Chiral XY chain with a biquadratic coupling in the potential (1 − cos x) + 0.8(1 − cos 3x)

An infinite classical chain has planar spins at angles xᵢ, and H = Σ [W(xᵢ₊₁ − xᵢ) + V(xᵢ)], with W(d) = 1 − cos(d − a) + 0.2(1 − cos 2d) and V(x) = (1 − cos x) + 0.8(1 − cos 3x). Bound the least energy per site, E₀, over all configurations and mean twists, for a = 45°, 70°, 85°, 120°, 145° and 160°.

Bounds are rounded outwards (lower ones down, upper ones up). Gaps come from the printed bounds.

Give the link from x to y the energy W(y − x) + (V(x) + V(y))/2 + u(y) − u(x). For any bounded u the last two terms telescope, so the cheapest link bounds E₀ from below. The symmetry (x, y) → (−y, −x) allows an odd u, so take u = Σ bₘ sin mx, with m = 1 to n. A linear program chooses the bₘ, and interval arithmetic on a refined grid, with a bound on the curvature between its points, proves each minimum. By periodicity only |y − x − a| ≤ π matters.

For a = 45°, the trial state, from a search of periodic ones, has every x = 0°. It gives E₀ ≤ 0.29290, while states with mean steps of 60° and 51.4° lie 351% and 362% higher (such comparisons use unrounded energies, and omit rivals with periods over 7 sites, which can lie closer or slightly lower). With u = 0 a cheapest link runs from about −6° to 6°, and changes sin x by 0.21, which a chain cannot do on average. Percentages are relative to the upper bound.

n | bₘ | lower bound | gap
0 | – | 0.2230 | 24%
1 | 0.7 | 0.29288 | 0.0068%

For a = 70°, the trial state has every x = 0°. It gives E₀ ≤ 0.65798, while states with mean steps of 60° and 51.4° lie 69% and 112% higher. With u = 0 a cheapest link runs from about −8° to 8°, and changes sin x by 0.28.

n | bₘ | lower bound | gap
0 | – | 0.521 | 21%
1 | 0.84 | 0.65642 | 0.24%
2 | 0.866, 0.029 | 0.65794 | 0.0061%

For a = 85°, the trial state has every x = 0°. It gives E₀ ≤ 0.91285, while states with mean steps of 60° and 72° lie 50% and 60% higher. With u = 0 a cheapest link runs from about −10° to 10°, and changes sin x by 0.35.

n | bₘ | lower bound | gap
0 | – | 0.746 | 18%
1 | 0.6 | 0.8863 | 2.9%
2 | 0.697, 0.143 | 0.91274 | 0.012%

For a = 120°, the trial state takes x = 114.3°, 245.7°, 360° and repeats 360° further on, a mean step of 120°. It gives E₀ ≤ 1.27099, while states with mean steps of 102.9° and 90° lie 2.3% and 4.0% higher. With u = 0 a cheapest link runs from about −118° to 4°, and changes sin x by 0.95.

n | bₘ | lower bound | gap
0 | – | 1.034 | 19%
1 | 0.228 | 1.2459 | 2.0%
2 | 0.1748, −0.0717 | 1.2510 | 1.6%
3 | 0.2084, −0.0675, 0.1028 | 1.27095 | 0.0031%

For a = 145°, the trial state takes x = 114.1°, 245.9°, 360° and repeats 360° further on, a mean step of 120°. It gives E₀ ≤ 1.36387, while states with mean steps of 144° and 154.3° lie 2.2% and 3.2% higher. With u = 0 a cheapest link runs from about −123° to 9°, and changes sin x by 1.0.

n | bₘ | lower bound | gap
0 | – | 1.073 | 21%
1 | 0.18 | 1.246 | 8.6%
2 | 0.131, −0.082 | 1.253 | 8.1%
3 | 0.145, −0.113, 0.147 | 1.3427 | 1.6%
5 | not listed | 1.36296 | 0.067%

For a = 160°, the trial state takes x = −14.3°, 129.2° and repeats 360° further on, a mean step of 180°. It gives E₀ ≤ 1.37016, while states with mean steps of 154.3° and 144° lie 3.0% and 5.0% higher. With u = 0 a cheapest link runs from about −126° to 12°, and changes sin x by 1.0.

n | bₘ | lower bound | gap
0 | – | 1.152 | 16%
1 | 0.154 | 1.3031 | 4.9%
2 | 0.103, −0.098 | 1.3105 | 4.4%
3 | 0.095, −0.126, 0.039 | 1.3499 | 1.5%
5 | not listed | 1.36969 | 0.034%

The lower bounds took 3 s.